Li²⁺ in a spherical cavity with a screening cloud: Temple and Lehmann bounds

In atomic units, H = −½∇² − 3/r + 18 − 96r² acts in the 3D continuum region r < 0.25, with ψ = 0 at r = 0.25. The terms after the first two are the potential of a uniform cloud of charge −3 that fills the ball. Enclose E, the lowest level with ℓ = 0. Levels are counted within that sector.

Bounds, including intermediate ones, are rounded outwards (lower ones down, upper ones up). Gaps and percentages come from the printed numbers.

If E < ρ ≤ E₂, the second level, then (H − E)(H − ρ) ≥ 0. That gives Temple's E ≥ ⟨H⟩ − variance/(ρ − ⟨H⟩) whenever ⟨H⟩ < ρ. The terms 18 − 96r² are at least 12. Removing the wall at r = 0.25 lowers every level, to the Coulomb level n = 2, so E₂ ≥ −3²/(2·2²) + 12 ≥ 10.87. A share 0.12 of the kinetic energy holds −3/r above its level n = 1, −4.5/0.12. The other 0.88 sees the empty cavity, whose second level exceeds 315.8, so E₂ ≥ 0.88·315.8 − 4.5/0.12 + 12 ≥ 252.4. The tangent 3/r ≤ (3/32)/r² + 24 turns the empty cavity's Bessel order 1/2 into 1/4. That function's second positive zero exceeds 5.906, so E₂ ≥ 5.906²/0.125 − 24 + 12 ≥ 267.0. Take ρ = 267.

Put r = 0.25x and write the radial function as f(x). On 0 < x < 1,
  Hf = [−8x f″ − 16f′ − (12 − 18x + 6x³)f]/x.
The measure is x² dx, and f needs f(1) = 0. The first three basis functions are
  f₁ = 1 − x,  Hf₁ = 4/x + 30 − 18x − 6x² + 6x³
  f₂ = x − x²,  Hf₂ = −16/x + 36 + 30x − 18x² − 6x³ + 6x⁴
  f₃ = x² − x³,  Hf₃ = −48 + 84x + 30x² − 18x³ − 6x⁴ + 6x⁵
i, j | ⟨fᵢ, fⱼ⟩ | ⟨fᵢ, Hfⱼ⟩ | ⟨Hfᵢ, Hfⱼ⟩
1, 1 | 1/30 | 232/105 | 6079/35
1, 2 | 1/60 | 503/420 | 9743/70
2, 2 | 1/105 | 71/70 | 19700/77
1, 3 | 1/105 | 157/210 | 52036/385
2, 3 | 1/168 | 163/210 | 28199/110
3, 3 | 1/252 | 778/1155 | 1536849/5005

Alone, f₁ has ⟨H⟩ = 464/7 ≈ 66.286 and variance 816.8. Subtracting 816.8/200.7 ≈ 4.070 gives E ≥ 62.21.
The 2×2 secular equation 7ε² − 2634ε + 142319 = 0 has roots 65.398 and 310.89 (rounded up), so E ≤ 65.398. Lehmann's vector, which maximizes the Temple bound, is near
  f = 3f₁ − f₂ = 3 − 4x + x²,
  Hf = 28/x + 54 − 84x + 24x³ − 6x⁴,
with ⟨H⟩ = 720/11 ≈ 65.45 and variance 411.6. Subtracting 411.6/201.6 ≈ 2.04 gives E ≥ 63.41.
The 3×3 secular equation ε³ − 1154.18ε² + 312065ε − 1.56930e7 ≈ 0 has roots 65.061, 309.32 and 779.81 (rounded up), so E ≤ 65.061. Lehmann's vector is near
  f = 23f₁ + 6f₂ − 12f₃ = 23 − 17x − 18x² + 12x³,
  Hf = −4/x + 1482 − 1242x − 606x² + 318x³ + 108x⁴ − 72x⁵,
with ⟨H⟩ = 2560486/39347 ≈ 65.0745 and variance 4.053. Subtracting 4.053/201.9 ≈ 0.0201 gives E ≥ 65.0544.

More polynomials close the gap, which is given relative to Δ = E₂ − E ≈ 229:
functions | Ritz upper | Temple with Ritz's vector | Lehmann lower | gap/Δ | seconds
1 | 66.3 | 62.2 | 62.2 | 0.018 | 0.001
2 | 65.4 | 63.3 | 63.4 | 0.0087 | 0.002
3 | 65.0604 | 65.0401 | 65.0549 | 2.4e-5 | 0.003
4 | 65.0591 | 65.0567 | 65.0579 | 5.2e-6 | 0.004
6 | 65.058990151 | 65.058990057 | 65.058990110 | 1.8e-10 | 0.007

The lower bound that each floor gives, with three functions (the last is min Hψ/ψ for a polynomial with one node):
floor | ρ | Lehmann
free atom | 10.87 | no bound
shared kinetic energy | 252.4 | 65.05356
inverse-square tangent | 267 | 65.05498
local energy | 294 | 65.05751
At ρ = 267, raising the lower bound from 65.0549 to 65.058990110 closes 74% of the 3-function gap.

Local-energy bounds on the lowest level at four values of ℓ:
ℓ | lower | upper
0 | 65.05 | 65.06
1 | 154.92 | 154.93
2 | 261.45 | 261.46
3 | 387.51 | 387.52
So E lies below every level of ℓ = 1, 2 and 3.